Eight spins with all-to-all anisotropic exchange: bounds from sums of squares

Eight spins ½ in a fully symmetric state have ferromagnetic couplings along x and ferromagnetic ones along y, in a field (8, 0, 40). On the 9 states of S = 4, with [S_x, S_y] = iS_z,
H = −S_x² − 2 S_y² − 8 S_x − 40 S_z.
Bound the lowest eigenvalue E.

Bounds are rounded outwards (lower ones down, upper ones up). Gaps and percentages come from the printed numbers, unless stated otherwise.

A coherent state along the unit vector n has ⟨S_x²⟩ = 14 n_x² + 2, so ⟨H⟩ = −14 n_x² − 28 n_y² − 32 n_x − 160 n_z − 6. At n = (0.234, 0, √0.945244), E ≤ −169.812. At the unrounded minimum the curvatures of ⟨H⟩/S are 27.15 and 34.53, so harmonic fluctuations would lower its −169.8124 by (√34.53 − √27.15)²/4, to −169.9232 (uncertified). With m the projection on the unrounded best n, the states m = 3 and 2 lie 30.8 and 64.5 above m = 4, and |⟨4|H|2⟩| ≈ 2.79. Mixing m ≥ 2 gives E ≤ −169.9330 and m ≥ 0 gives E ≤ −169.9334.

Berezin–Lieb. H is an integral over coherent-state projectors, which resolve the identity, of a function found by S_x → 5 n_x and S_x² → 5·5.5 n_x² − 2.5. So E is at least that function's minimum on the sphere. The function is −27.5 n_x² − 55 n_y² − 40 n_x − 200 n_z + 7.5. Adding 103.675 (n² − 1) and completing squares, E ≥ 7.5 − 103.675 − 20²/76.175 − 100²/103.675 ≥ −197.882.

Real squares. Adding 4.6 times the Casimir S_x² + S_y² + S_z² = 20 gives H + 92 = 3.6 S_x² + 2.6 S_y² + 4.6 S_z² − 8 S_x − 40 S_z. Completing each square, E ≥ −92 − 4²/3.6 − 20²/4.6 ≥ −183.401. Equality would need the sharp values S_x ≈ 1.11, S_y = 0 and S_z ≈ 4.35, against ΔS_x ΔS_y ≥ |⟨S_z⟩|/2 ≈ 2.175.

Complex squares are positive too, and bring in the commutators:
A = 3.74 S_x + 3.09 iS_y − 3.53, A†A = 13.9876 S_x² + 9.5481 S_y² − 26.4044 S_x − 11.5566 S_z + 12.4609,
B = 4.74 S_z − 0.94 iS_y − 18.455, B†B = 0.8836 S_y² + 22.4676 S_z² − 4.4556 S_x − 174.9534 S_z + 340.587025.
With 4.74 times the Casimir,
H + 94.8 = 3.74 S_x² + 2.74 S_y² + 4.74 S_z² − 8 S_x − 40 S_z = A†A/3.74 + B†B/4.74 + r S_y² − 3.53²/3.74 − 18.455²/4.74,
where r = 2.74 − 3.09²/3.74 − 0.94²/4.74 ≈ 0.00062 > 0. So E ≥ −94.8 − 3.53²/3.74 − 18.455²/4.74 ≥ −169.986.

Diagonalization gives E ≤ −169.933402, which is about 0.121 below the best coherent state's −169.8124. Gaps are shares of that 0.121. The ground state's unrounded moments give ⟨A†A/3.74⟩ ≈ 0.016, ⟨B†B/4.74⟩ ≈ 0.035 and ⟨r S_y²⟩ ≈ 0.0014. The harmonic estimate is too high by 8.4%. The best sums of squares of polynomials of degree d in the spin give these bounds, beside the (uncertified) moments of their dual solutions. Each row has its own certificate, which isn't printed, so d = 1 can beat the rounded squares above.
d | operators | E ≥ | gap | ⟨S_x²⟩ | ⟨S_y²⟩ | ⟨S_z²⟩ | ⟨S_x⟩ | ⟨S_z⟩ | time
1 | 4 | −169.983425 | 41% | 2.49 | 2.35 | 15.16 | 0.94 | 3.88 | 20 ms
2 | 9 | −169.933403 | 0.00083% | 2.57 | 2.24 | 15.19 | 0.94 | 3.88 | 60 ms
exact | – | −169.933403 | – | 2.57 | 2.24 | 15.19 | 0.94 | 3.88 | –

For other spins, with the linear terms multiplied by S/4, the energy, that scale and each method's gap are below. The row S = 4 uses the figures above, and the others unrounded ones.
S | E ≤ | scale | Berezin–Lieb | real squares | d = 1 | d = 2
2 | −43.973 | 0.0473 | 28123% | 13279% | 99.6% | ≤0.01%
4 | −169.933 | 0.121 | 23098% | 11130% | 41% | 0.00083%
8 | −667.744 | 0.272 | 21029% | 10278% | 19% | ≤0.01%
16 | −2646.921 | 0.577 | 20073% | 9892% | 9.1% | ≤0.01%